¹¹Be in Elliott's model with spin–orbit coupling and pairing: Casimir bounds

¹¹Be is modelled as two protons and five neutrons in the p shell, a finite basis of three oscillator orbitals, outside ⁴He. In MeV,
H = −0.2 Q·Q − 0.5 Σl·s − 0.2 P,
where Q = Σ √(16π/5) r²Y₂ is Elliott's quadrupole operator within the shell (oscillator length 1), Σl·s is the spin–orbit coupling, and P is isovector pairing, which has the eigenvalue 3 on one fully coherent L = S = 0 pair. Bound the ground-state energy E.

Bounds are rounded outwards (lower ones down, upper ones up). Gaps come from the printed numbers.

E is at least the sum of the terms' separate minima, which group theory bounds. Q·Q = 4C − 3L(L + 1) ≤ 4C, with the SU(3) Casimir C = λ² + μ² + λμ + 3λ + 3μ. The orbital symmetry is a Young diagram of 7 boxes, with at most four columns (for the four spin–isospin states), the first two holding at least 5. Its greatest C comes from giving its rows to orbitals (n_z, n_x, n_y) in an extreme order, with λ = Σ(n_z − n_x) and μ = Σ(n_x − n_y). For [4 2 1],
4·(1,0,0) + 2·(0,1,0) + (0,0,1) = (4, 2, 1), so (λ, μ) = (2, 1) and C = 16.
The three diagrams are:
diagram | quanta | (λ, μ) | C | −0.8 C
[4 2 1] | (4, 2, 1) | (2, 1) | 16 | −12.8
[3 3 1] | 3·(1,0,0) + 3·(0,1,0) + (0,0,1) = (3, 3, 1) | (0, 2) | 10 | −8
[3 2 2] | 3·(1,0,0) + 2·(0,1,0) + 2·(0,0,1) = (3, 2, 2) | (1, 0) | 4 | −3.2

Next, l·s is 1/2 in p3/2 and −1 in p1/2. Filling in that order with protons and with neutrons, Σl·s ≤ [2·(1/2)] + [4·(1/2) + 1·(−1)] = 2. The SO(5) quasi-spin Casimir gives P = (7 − v)(11 − v)/8 + [t(t + 1) − T(T + 1)]/2, when v nucleons of isospin t are unpaired. For T ≥ 3/2, its greatest values are 6 at (v, t, T) = (1, 1/2, 3/2), 4 at (3, 3/2, 3/2), 7/2 at (1, 1/2, 5/2) and 5/2 at (3, 1/2, 3/2). Together, E ≥ −12.8 − 0.5·2 − 0.2·6 = −15 MeV.

The density-matrix conditions DQG (⟨O†O⟩ ≥ 0 for O quadratic in the nucleon operators) and T1, T2 (⟨O†O + OO†⟩ ≥ 0 for cubic O), averaged over isospin with ⟨T²⟩ ≥ 15/4, treat the terms together. The caps Q·Q ≤ 64, Σl·s ≤ 2 and P ≤ 6 can be added to them. Gaps to the best upper bound are shares of the quadrupole energy's cap, 12.8 MeV, and the relaxations' means are uncertified.
method | bound | gap | ⟨Q·Q⟩ | ⟨Σl·s⟩ | ⟨P⟩ | time
separate minima | ≥ −15.00 | 14% | – | – | – | –
DQG | ≥ −18.68 | 43% | 84.52 | 0.46 | 7.70 | 30 ms
DQG, caps | ≥ −14.95 | 14% | 64.00 | 1.88 | 6.00 | 30 ms
DQG, T1, T2 | ≥ −17.26 | 32% | 77.97 | 0.37 | 7.37 | 80 ms
DQG, T1, T2, caps | ≥ −14.92 | 14% | 64.00 | 1.84 | 6.00 | 90 ms
Hartree–Fock | ≤ −10.33 | – | 45.58 | 0.85 | 4.00 | 50 ms
diagonalization | ≤ −13.18 | – | 57.62 | 1.04 | 5.71 | 8 ms

The DQG optimum exceeds Q·Q's cap by 20.52 and P's cap by 1.7. Adding one cap alone raises its bound to −15.10 for Q·Q and −18.33 for P, and the other changes nothing to these digits. With T1 and T2, the optimum exceeds Q·Q's cap by 13.97 and P's cap by 1.37. Bounding only the mean of T² admits states of lower isospin, for which these caps needn't hold. In the best trial state, the terms fall short of their caps by 0.2·(64 − 57.62) ≈ 1.28 MeV (Q·Q), 0.5·(2 − 1.04) ≈ 0.48 MeV (Σl·s) and 0.2·(6 − 5.71) ≈ 0.06 MeV (P). In all, −14.92 ≤ E ≤ −13.18 MeV, with the lower bound from the row for DQG, T1, T2 and caps, whose own certificate isn't printed. Any other diagram raises the separate minima by at least 4.8, and E is at most 1.82 above them, so the ground state has weight at least 1 − 1.82/4.8 ≥ 0.62 in [4 2 1].